Limits on short-range order in an alloy on the tetragonal lattice of chains

The infinite tetragonal lattice of chains consists of the integer points (x, y, z), with metric R² = 3x² + 3y² + z². A fraction θ of the sites hold solute atoms (n = 1), and the rest host atoms (n = 0). Each symmetry class of pairs has a mean P = ⟨nᵢnⱼ⟩ and a Warren–Cowley parameter α = (P − θ²)/(θ − θ²).

class | R² | example | pairs per site
1 | 1 | (0,0,0) to (0,0,1) | 1
2 | 3 | (0,0,0) to (1,0,0) | 2
3 | 4 | (0,0,0) to (1,0,1), Δz = ±1 | 4
3′ | 4 | (0,0,0) to (0,0,2), Δz = ±2 | 1

Bound α₃′ from both sides, over all arrangements with (θ, α₁, α₂, α₃) = (1/6, 0.75, −0.2, −0.1), (1/4, −0.2, 0.35, −0.3), (1/2, 0.05, 0.25, −0.15), (2/5, 0.35, 0.3, −0.25) or (1/3, −0.5, −0.5, 0.35).

An inequality that holds in every state of a small cluster can be averaged over all the cluster's symmetry images. That makes it a linear constraint on the moments (θ, P₁, P₂, P₃, P₃′) in any configuration, periodic or not. Below, a, b, c, … are the values on a cluster's sites, in order, and brackets give the classes of their pairs. Coexisting domains of periodic structures attain any weighted mean of their moments.

For (1/6, 0.75, −0.2, −0.1), P = (1 + 5α)/36.
Trivially P₁ ≥ 0, so α₁ ≥ −1/5. Let I be the pure host, with moments (0, 0, 0, 0, 0). Let II be solute atoms only at (0,0,0), with periods (0,0,2), (1,1,0), (1,−1,0) (4-site cell, space group P4/mmm), with moments (1/4, 0, 0, 0, 1/4). The mixture (1/3) I + (2/3) II attains it.
On the pair a (0,0,0), b (0,0,1) [in class 1], L₁ = ⟨b(1−a)⟩ = θ − P₁ ≥ 0.
P₁ = θ − L₁ ≤ 1/6, so α₁ ≤ 1. Let III be the pure solute, with moments (1, 1, 1, 1, 1). The mixture (5/6) I + (1/6) III attains it.

Now fix α₁ = 0.75, so that P₁ = 19/144.
Trivially P₂ ≥ 0, so α₂ ≥ −1/5. Let IV be solute atoms only where 5x + 5y + z ≡ 0, 1, 2, 4, 8 mod 10 (10-site cell, space group I4/mmm), with moments (1/2, 1/5, 0, 3/10, 3/10). Let V be solute atoms only where x + y ≡ 0 mod 2 (2-site cell, space group P4/mmm), with moments (1/2, 1/2, 0, 0, 1/2). The mixture (2/3) I + (25/216) IV + (47/216) V attains it.
On (0,0,0), (1,0,0) [in class 2], L₂ = ⟨b(1−a)⟩ = θ − P₂ ≥ 0.
P₂ = θ − L₂ ≤ 1/6, so α₂ ≤ 1. Let VI be solute atoms only where z ≡ 0 mod 2 (2-site cell, space group P4/mmm), with moments (1/2, 0, 1/2, 0, 1/2). The mixture (115/144) I + (5/72) VI + (19/144) III attains it.

Now fix α₂ = −0.2, so that P₁ = 19/144 and P₂ = 0.
Trivially P₃ ≥ 0, so α₃ ≥ −1/5. Let VII be solute atoms only where 3x + 3y + z ≡ 0, 1 mod 6 (6-site cell, space group I4/mmm), with moments (1/3, 1/6, 0, 0, 0). The mixture (43/72) I + (5/24) VII + (7/36) V attains it.
On the right triangle a (0,0,0), b (1,0,0), c (0,0,1) [ac in class 1; ab in 2; bc in 3], the integer N = a+b−c has ⟨N⟩ = θ and ⟨N²⟩ = 3θ − 2P₁ + 2P₂ − 2P₃, so N(N−1) ≥ 0 gives L₃ = θ − P₁ + P₂ − P₃ ≥ 0.
P₃ = θ − P₁ + P₂ − L₃ ≤ 5/144, so α₃ ≤ 1/20. Let VIII be solute atoms only where x + y + z ≡ 0 mod 2 (2-site cell, space group I4/mmm), with moments (1/2, 0, 0, 1/2, 1/2). The mixture (2/3) I + (5/72) VIII + (19/72) V attains it.

Now fix α₃ = −0.1, so that P₁ = 19/144, P₂ = 0 and P₃ = 1/72.
On (0,0,0), (0,0,1), (0,0,2) [ab, bc in 1; ac in 3′], (a−b+c)(a−b+c−1) ≥ 0 gives L₄ = θ − 2P₁ + P₃′ ≥ 0.
P₃′ = 2P₁ + L₄ − θ ≥ 7/72, so α₃′ ≥ 1/2. Let IX be solute atoms only where 2x + 2y + z ≡ 0, 1 mod 4 (4-site cell, space group I4/mmm), with moments (1/2, 1/4, 0, 1/4, 0). The mixture (5/8) I + (1/8) VII + (1/18) IX + (7/36) V attains it.
On (0,0,0), (0,0,2) [in class 3′], L₅ = ⟨b(1−a)⟩ = θ − P₃′ ≥ 0.
P₃′ = θ − L₅ ≤ 1/6, so α₃′ ≤ 1. The mixture (5/8) I + (1/12) II + (1/36) VIII + (19/72) V attains it. These bounds on α₃′ span 42% of a lone pair's range, −1/5 to 1. They rule out α₃′ = 0.

For (1/4, −0.2, 0.35, −0.3), P = (1 + 3α)/16, so P₁ = 1/40, P₂ = 41/320 and P₃ = 1/160.
Trivially P₃′ ≥ 0, so α₃′ ≥ −1/3. Let X be solute atoms only where 2x + 2y + z ≡ 0 mod 4 (4-site cell, space group I4/mmm), with moments (1/4, 0, 0, 0, 0). Let XI be solute atoms only where z ≡ 0 mod 3 (3-site cell, space group P4/mmm), with moments (1/3, 0, 1/3, 0, 0). Let XII be solute atoms only where z ≡ 0, 1 mod 4 (4-site cell, space group P4/mmm), with moments (1/2, 1/4, 1/2, 1/4, 0). The mixture (57/320) I + (27/80) X + (111/320) XI + (9/80) VII + (1/40) XII attains it.
P₃′ = θ − L₅ ≤ 1/4, so α₃′ ≤ 1. The mixture (51/160) I + (29/80) II + (1/80) VIII + (41/160) VI + (1/20) V attains it. These bounds on α₃′ span 100% of a lone pair's range, −1/3 to 1.

For (1/2, 0.05, 0.25, −0.15), P = (1 + α)/4, so P₁ = 21/80, P₂ = 5/16 and P₃ = 17/80.
On (0,0,0), (1,0,1), (0,0,2) [ab, bc in 3; ac in 3′], (a+b+c−1)(a+b+c−2) ≥ 0 gives L₆ = 1 − 3θ + 2P₃ + P₃′ ≥ 0.
P₃′ = 3θ + L₆ − 1 − 2P₃ ≥ 3/40, so α₃′ ≥ −7/10. The mixture (1/20) VI + (11/40) IX + (23/40) XII + (1/10) V attains it.
P₃′ = θ − L₅ ≤ 1/2, so α₃′ ≤ 1. The mixture (23/160) I + (11/80) VIII + (27/80) VI + (19/80) V + (23/160) III attains it. These bounds on α₃′ span 85% of a lone pair's range, −1 to 1.

For (2/5, 0.35, 0.3, −0.25), P = (4 + 6α)/25, so P₁ = 61/250, P₂ = 29/125 and P₃ = 1/10.
On a (0,0,−1), b (0,0,0), c (1,0,0), d (0,0,1) [ab, bd in 1; bc in 2; ac, cd in 3; ad in 3′], N = a−b+c+d has ⟨N⟩ = 2θ and ⟨N²⟩ = 4θ − 4P₁ − 2P₂ + 4P₃ + 2P₃′, so N(N−1) ≥ 0 gives L₇ = θ − 2P₁ − P₂ + 2P₃ + P₃′ ≥ 0.
P₃′ = 2P₁ + P₂ + L₇ − θ − 2P₃ ≥ 3/25, so α₃′ ≥ −1/6. The mixture (3/25) I + (12/125) XI + (18/125) VII + (2/5) XII + (6/25) V attains it.
P₃′ = θ − L₅ ≤ 2/5, so α₃′ ≤ 1. The mixture (36/125) I + (3/125) VIII + (36/125) VI + (39/125) V + (11/125) III attains it. These bounds on α₃′ span 70% of a lone pair's range, −2/3 to 1.

For (1/3, −0.5, −0.5, 0.35), P = (1 + 2α)/9, so P₁ = 0, P₂ = 0 and P₃ = 17/90.
On the sites of L₆, (a−b+c)(a−b+c−1) ≥ 0 gives L₈ = θ − 2P₃ + P₃′ ≥ 0.
P₃′ = 2P₃ + L₈ − θ ≥ 2/45, so α₃′ ≥ −3/10. Let XIII be solute atoms only where x + y − z ≡ 0 mod 3 (3-site cell, space group C2/m), with moments (1/3, 0, 0, 1/6, 0). The mixture (2/45) I + (13/15) XIII + (4/45) VIII attains it.
P₃′ = θ − L₅ ≤ 1/3, so α₃′ ≤ 1. The mixture (2/45) I + (26/45) II + (17/45) VIII attains it. These bounds on α₃′ span 87% of a lone pair's range, −1/2 to 1.

The searches whose results were kept took 0.03 s, with candidate clusters and inequalities already listed.